Bosons with three-body repulsion on the square lattice at fixed chemical potential: moment bootstrap

Each site of the infinite square lattice holds any number of bosons, n = b†b. A site has 4 neighbours.
H = −Σ_⟨ij⟩ (b_i†b_j + h.c.) + (5/2) Σ n_i(n_i − 1) + (5/12) Σ n_i(n_i − 1)(n_i − 2) − (13/2) Σ n_i.
Bound e, the lowest energy per site over all particle numbers.

Bounds and proved ranges are rounded outwards (lower ends down, upper ends up). Gaps come from the rounded bounds.

For a first lower bound, dropping (b_i − b_j)†(b_i − b_j) ≥ 0 from every bond leaves (5/2)n(n − 1) + (5/12)n(n − 1)(n − 2) − (21/2)n on each site. For n = 0, 1, 2, … this convex function starts 0, −21/2, −16, −14, −2, so e ≥ −16.

Trial states give the upper bounds −12.189 from a mean-field product with ⟨n⟩ = 2.02 and |⟨b⟩| = 1.29; −12.268 from a product of clusters of 4 sites.

The bootstrap works with the moments of a large periodic lattice's ground state, which stays a ground state when averaged over the space group, complex conjugation and the global phase. Let 1 be a neighbour of site 0, and average over the choices. Then
e = −(13/2)⟨n⟩ + (5/2)⟨b†²b²⟩ + (5/12)⟨b†³b³⟩ − 4⟨b₀†b₁⟩.
Minimizing this under constraints that the ground state obeys gives a lower bound. For any operators O, the matrix ⟨O†O′⟩ is positive (positivity), and ⟨[H, O]⟩ = 0 (stationarity). As no O can lower the energy, the matrix G(O, O′) = ½⟨O†[H, O′] + O′†[H, O]⟩ is positive too (stability). For example,
G(b, b) = (13/2)⟨n⟩ − 5⟨b†²b²⟩ − (5/4)⟨b†³b³⟩ + 4⟨b₀†b₁⟩
G(b†, b†) = −13/2 + (7/2)⟨n⟩ + (35/4)⟨b†²b²⟩ + (5/4)⟨b†³b³⟩ − 4⟨b₀†b₁⟩
G(n, n) = 4⟨b₀†b₁⟩
G(b², b²) = 8⟨b†²b²⟩ − (25/2)⟨b†³b³⟩ − (5/2)⟨b†⁴b⁴⟩ + 8⟨b₀†²b₀b₁⟩
G(b†b², b†b²) = (3/2)⟨b†²b²⟩ − (27/2)⟨b†³b³⟩ − (45/4)⟨b†⁴b⁴⟩ − (5/4)⟨b†⁵b⁵⟩ + 8⟨b₀†²b₀b₁⟩ + 4⟨b₀†³b₀²b₁⟩
G(b†², b†²) = −16 + 43⟨n⟩ + 97⟨b†²b²⟩ + (65/2)⟨b†³b³⟩ + (5/2)⟨b†⁴b⁴⟩ − 16⟨b₀†b₁⟩ − 8⟨b₀†²b₀b₁⟩
G(b, b†b²) = (3/2)⟨b†²b²⟩ − (15/2)⟨b†³b³⟩ − (5/4)⟨b†⁴b⁴⟩ + 4⟨b₀†²b₀b₁⟩

The first rung is positivity for the operators 1, b₀², b₀³, and b, b† and n on site 0 and its 4 neighbours. Later rungs add stationarity and stability, which grow with the moments in use, and these groups of operators with their adjoints (not counting any that the first rung has):
hops (8 operators): b_i†b_j, n_j on bonds at site 0
far (40 operators): b within three steps
two-step (28 operators): b_i†b_k for two-step paths that contain site 0
cubics (42 operators): b_i, n_i b_i, n_i b_j, b_i†b_j² on the hops' bonds
pairs (17 operators): b_i², b_i b_j there
quartics (25 operators): b_i†²b_i², b_i†²b_i b_j, n_i n_j there
integers: ⟨O†(n₀ − m)(n₀ − m − 1)O′⟩ is positive, for m = 0…3 and O of degree 2 or less
Each dual certificate is checked in interval arithmetic. Its residual is controlled by a priori bounds ⟨b†ᵏbᵏ⟩ ≤ 3.1, 6.6, 12, 17, … for k = 1, 2, …, which follow from G(bᵏ, bᵏ) ≥ 0.

Each row keeps the earlier constraints. Where there was a choice, the first column shows the gap that each candidate would leave, and the best was taken. Gaps to −12.268 are relative to the size of the best trial state's hopping energy, which is 6.68.
gap if added | added | moments | largest matrix | e ≥ | gap | seconds (other candidates excluded)
– | first rung | 9 | 6 | −16.901 | 69% | 0.02
– | stationarity and stability | 17 | 6 | −16.901 | 69% | 0.03
hops 32%, far 69%, two-step 44%, cubics 14%, pairs 69%, quartics 56%, integers 56% | cubics | 58 | 26 | −13.228 | 14% | 0.06
hops 7.7%, far 13%, two-step 7.6%, pairs 14%, quartics 9.2%, integers 14% | two-step | 89 | 34 | −12.776 | 7.6% | 0.05
hops 6.5%, far 6.8%, pairs 7.0%, quartics 6.8%, integers 7.6% | hops | 111 | 42 | −12.699 | 6.5% | 0.09
far 5.1%, pairs 6.4%, quartics 6.0%, integers 6.5% | far | 165 | 46 | −12.609 | 5.1% | 0.2
pairs 5.1%, quartics 4.9%, integers 5.1% | quartics | 353 | 67 | −12.593 | 4.9% | 0.4
pairs 4.8%, integers 4.9% | pairs | 358 | 67 | −12.589 | 4.8% | 0.7
– | integers | 370 | 67 | −12.588 | 4.8% | 0.9
The last rung has 16 stationarity equations. Its gap is 6.8% without cubics, 6.3% without two-step, 5.7% without far, 5.7% without hops, 5.1% without quartics, 5.1% without stability, 4.9% without pairs, 4.9% without stationarity and still 4.8% without integers.

Some optimal moments of the first and last rungs follow. They are uncertified, and quantities at an optimum use their unrounded values. Extremizing a moment on the last rung, with the energy held below the best trial state's, proves a range for it. A dash marks a first-rung moment that isn't in e.
moment | first rung | last rung | proved range
⟨n⟩ | 2.60 | 2.05 | 1.80 to 2.21
⟨b†²b²⟩ | 4.16 | 2.70 | 1.97 to 3.22
⟨b₀†b₁⟩ | 2.60 | 1.71 | 1.45 to 1.86
⟨n₀n₁⟩ | – | 4.08 | 3.16 to 4.77
⟨b†³b³⟩ | 0.00 | 1.89 | 1.00 to 2.91
The bounds leave open whether the density is exactly 2. In all, −12.588 ≤ e ≤ −12.268. Fitted to the last rung's moments, the operator A ≈ b₀ + 0.71n₀b₀ − 0.58 Σ_j b_j + 0.12n₀ Σ_j b_j − 0.12 Σ_j n_j b_j has ⟨A†A⟩ = 0.0065 before rounding, against 2.0 for its first term alone, so its square is a nearly tight constraint.

With stationarity, stability, cubics, two-step and hops added, at other chemical potentials:
coefficient of Σ n | e ≥ | trial state's e | ⟨n⟩
−4 | −7.99 | −7.63 | 1.38 to 1.94
−21/4 | −10.24 | −9.84 | 1.55 to 2.12
−31/4 | −15.37 | −14.90 | 1.87 to 2.45
−9 | −18.23 | −17.72 | 2.03 to 2.60